How much charge puts BH⁵⁺'s 4fφ level at −8/9?

An electron in ℝ³ has H = −½Δ − λ(5/r_A + 1/r_B) in atomic units, with A and B fixed 1.5 apart. 4fφ is the lowest level with axial angular momentum 3. We enclose the coupling λ at which its energy is −8/9.

Bounds are rounded outwards (lower ones down, upper ones up), and the denominator ⟨P·WP⟩ is rounded down. Gaps come from the printed bounds.

Put ξ = (r_A+r_B)/1.5, η = (r_B−r_A)/1.5 and ψ = (x+iy)³e^(−ξ)P(ξ,η), with AB along z. Times 2r_Ar_B, the equation becomes LP = λWP, with W = 9ξ + 6η ≥ 3 and
LP = −(ξ²−1)(P_ξξ − 2P_ξ) − 8ξ(P_ξ − P) − (1−η²)(P_ηη − P) + 8ηP_η.
L is symmetric for the weight [(ξ²−1)(1−η²)]³e^(−2ξ), under which ξ and η are independent, with ⟨ξ⟩ = 591/154, ⟨ξ²⟩ = 1259/77, ⟨η²⟩ = 1/9, ⟨η⁴⟩ = 1/33, ⟨η⁶⟩ = 5/429 and ⟨η⁸⟩ = 7/1287.

λ is the lowest eigenvalue of this problem, and Temple's bound needs a floor ρ under the second. The values of 1/λ are the eigenvalues of the attraction relative to −½Δ + 8/9. For one charge Z they are (3/4)Z times 1/4 (once), 1/5, 1/6, …, from hydrogen's levels at m = 3. By Weyl's inequality, the sum's second is at most A's second plus B's first. So 1/λ₂ ≤ (15/4)(1/5) + (3/4)(1/4), and ρ = 16/15 will do. Adding the two top ones already gives λ ≥ 8/9.

L acts as
L(1) = 1 + 8ξ − η²,
L(η) = 9η + 8ξη − η³,
L(η²) = −2 + 19η² + 8ξη² − η⁴,
so P = 9 + 6η + 2η² has LP = 5 + 72ξ + 54η + 48ξη + 29η² + 16ξη² − 6η³ − 2η⁴ and WP = 81ξ + 54η + 54ξη + 36η² + 18ξη² + 12η³.
Then ⟨P·LP⟩/⟨P·WP⟩ ≈ 2847.323/3154.517, the mean, is between 0.90261 and 0.90262, so λ ≤ 0.90262. The residual f = LP − 0.9WP is
5 − 0.9ξ + 5.4η − 0.6ξη − 3.4η² − 0.2ξη² − 16.8η³ − 2η⁴.
Averaged over η, f² is about 22.18 − 8.492ξ + 0.8912ξ², and its exact coefficients give ⟨f²⟩ ≤ 4.17. The variance is at most ⟨f²/W⟩/⟨P·WP⟩, and W ≥ 3 puts that under 4.17/(3×3154.517) ≤ 0.000441. Temple's bound, mean − variance/(ρ − mean), is λ ≥ 0.90261 − 0.000441/(16/15 − 0.90262) ≥ 0.8999.

Goerisch's device recovers what W ≥ 3 wastes: for any polynomial w, ⟨f²/W⟩ ≤ 2⟨fw⟩ − ⟨Ww²⟩ + ⟨(f−Ww)²⟩/3. From 1.39 at w = 0, the best w of degrees (0,1) in ξ and η gives 1.20 (λ ≥ 0.90029), (1,2) gives 0.515 (λ ≥ 0.90161), (1,4) gives 0.261 (λ ≥ 0.90210), (2,6) gives 0.176 (λ ≥ 0.90226) and (4,8) gives 0.153 (λ ≥ 0.90231).

At w = 0, dropping any term but the 9 from 9 + 6η + 2η² leaves [0.674, 0.915] without 6η and [0.880, 0.904] without 2η².

Lehmann's method maximizes Temple's bound over all P of given degrees in ξ and η, still with ρ = 16/15. The small w has the same degrees as P, and the large w, which the gap refers to, one more in ξ and two more in η. Each row raises whichever degree turns out to help more.
degrees | λ ≥ (small w) | λ ≥ (large w) | λ ≤ | gap/λ | time
(0,0) | 0.698 | 0.888 | 0.915 | 3.0% | 1 ms
(0,1) | 0.8887 | 0.9008 | 0.9032 | 0.27% | 2 ms
(0,2) | 0.90067 | 0.90218 | 0.90259 | 0.045% | 3 ms
(1,2) | 0.90197 | 0.90238 | 0.90251 | 0.014% | 8 ms
(1,3) | 0.902322 | 0.902444 | 0.902496 | 0.0058% | 10 ms
(2,3) | 0.902448 | 0.902478 | 0.902491 | 0.0014% | 30 ms
(3,3) | 0.9024720 | 0.9024860 | 0.9024903 | 0.00048% | 50 ms
(4,3) | 0.9024774 | 0.9024879 | 0.9024903 | 0.00027% | 70 ms
(4,4) | 0.90248787 | 0.90248920 | 0.90249003 | 9.2×10⁻⁵% | 0.1 s

By scaling, charges 5 and 1 at the distance 1.5λ have the energy (−8/9)/λ². By the virial theorem, distance times energy falls as they part, so BH⁵⁺ at 1.5 has 4fφ below (−8/9)/0.902491 ≤ −0.9849.